39 particles with the Yukawa repulsion exp(−2r)/r in a periodic 2D cell

39 identical classical particles lie in a periodic cell of area 39, which is a 1 : √2 rectangle. They and their images interact by v(r) = exp(−2r)/r. Enclose e₀, the least value of the energy per particle e.

Bounds, including those on the frustration, are rounded outwards (lower ones down, upper ones up). Gaps come from the printed bounds.

The edges are 5.251, 7.427, and the wave exp(2πik·x) with indices (n₁ n₂) has k² = q/55.154, where q = 2n₁² + n₂². Take Ewald's split v = s + w with s = ∫ exp(−τr²) exp(−1/τ) dτ/√(πτ) over τ > π, and let a hat denote the Fourier transform. Then e = b + ½ Σ s(r) + ½ Σ m ŵ(k). The first sum is over a particle's partners and images, averaged over particles, and the second over k ≠ 0, with m = |Σ exp(2πik·x)|²/1521. The constant is b = [ŵ(0) − w(0)]/2 = 0.36505. Both sums are nonnegative, so e₀ ≥ 0.3650.

A Bravais lattice fits if its reciprocal basis has integer indices with determinant ±39. The best found are:
basis | q | first three r (partners) | ½ Σ s | ½ Σ m ŵ | e, at most
(3 6) (3 −7) | 54, 67 | 0.989 (2), 1.102 (2), 1.15 (2) | 0.01690 | 0.01467 | 0.39662
(3 6) (5 −3) | 54, 59 | 0.989 (2), 1.034 (2), 1.27 (2) | 0.01830 | 0.01582 | 0.39917
(1 7) (5 −4) | 51, 66 | 0.962 (2), 1.094 (2), 1.212 (2) | 0.0186775 | 0.0161026 | 0.39984
(3 −6) (4 5) | 54, 57 | 0.989 (2), 1.017 (2), 1.34 (2) | 0.019050 | 0.016433 | 0.40054
None of 304 numerical descents beats the first.

Following Delsarte and Yudin, move a function g(x) = Σ g_k cos(2πk·x)/39 from the first sum to the second. Both stay nonnegative if g lies below s summed over images and g_k ≥ −ŵ(k), and the bound rises by [g₀ − g(0)]/2. Linear programs find g, and Taylor bounds on boxes prove the inequality. Gaps are relative to the 0.0316 between b and the upper bound. Unused waves have g_k = 0, so their ½ Σ m ŵ is dropped, which is listed for the best trial on the same scale. The relaxed (dual) optimum can give an unused wave an impossible m ≤ −0.002, and the first with k² < 5.5 is named.
q up to | waves | lower bound | gap | dropped | violated | seconds
18 | 42 | 0.3682 | 90% | 46% | m(3 1) = −0.26 | 0.2
36 | 84 | 0.3771 | 62% | 46% | m(1 6) = −0.33 | 0.4
59 | 136 | 0.3803 | 52% | 18% | m(2 8) = −0.059 | 0.8
123 | 276 | 0.39359 | 9.6% | under 0.1% | m(2 11) = −0.13 | 0.9
179 | 408 | 0.39381 | 8.9% | under 0.1% | m(8 8) = −0.014 | 1.3
278 | 618 | 0.39384 | 8.8% | under 0.1% | m(9 11) = −0.019 | 2.0
So 0.39384 ≤ e₀ ≤ 0.39662.

Some waves of the best certificate, with m averaged over those related by symmetry (uncertified; 0 means zero within the solvers' tolerance):
indices | number | q | k | ŵ | ŵ + g_k | m, relaxed | m, trial
(0 1) | 2 | 1 | 0.135 | 1.12 | 1.15 | 0 | 0
(1 0) | 2 | 2 | 0.190 | 0.950 | 0.974 | 0 | 0
(1 1) | 4 | 3 | 0.233 | 0.818 | 0.838 | 0 | 0
(0 7) | 2 | 49 | 0.943 | 0.0127 | 0.0014 | 0 | 0
(5 0) | 2 | 50 | 0.952 | 0.0118 | 0.0012 | 0 | 0
(1 7) | 4 | 51 | 0.962 | 0.0110 | 0.0011 | 0 | 0
(5 1) | 4 | 51 | 0.962 | 0.0110 | 0.00067 | 0 | 0
(3 6) | 4 | 54 | 0.989 | 0.00883 | 0.00026 | 0 | 0.50
(5 2) | 4 | 54 | 0.989 | 0.00883 | 0 | 0.0061 | 0
(2 7) | 4 | 57 | 1.017 | 0.00712 | 0 | 0.015 | 0
(4 5) | 4 | 57 | 1.017 | 0.00712 | 0 | 0.14 | 0
(5 3) | 4 | 59 | 1.034 | 0.00617 | 0 | 0.14 | 0
(0 8) | 2 | 64 | 1.077 | 0.00433 | 0 | 0.71 | 0
(1 8) | 4 | 66 | 1.094 | 0.00377 | 0 | 0.12 | 0
(5 4) | 4 | 66 | 1.094 | 0.00377 | 0 | 0.68 | 0
(3 7) | 4 | 67 | 1.102 | 0.00351 | 0 | 0.027 | 0.50
(4 6) | 4 | 68 | 1.110 | 0.00328 | 0 | 0.0036 | 0
(2 8) | 4 | 72 | 1.143 | 0.00249 | 0.00028 | 0 | 0
(6 0) | 2 | 72 | 1.143 | 0.00249 | 0 | 0.031 | 0
(6 1) | 4 | 73 | 1.150 | 0.00232 | 0 | 0.0069 | 0.50
Over all waves, and from unrounded values, the trial's ½ Σ (ŵ + g_k) m is 13% of the gap, with 9% from (3 6), and its pairs' s − g is the rest.

The infinite triangular crystal has e = 0.393543. This cell provably frustrates it, by between 0.00029 and 0.0031 per particle.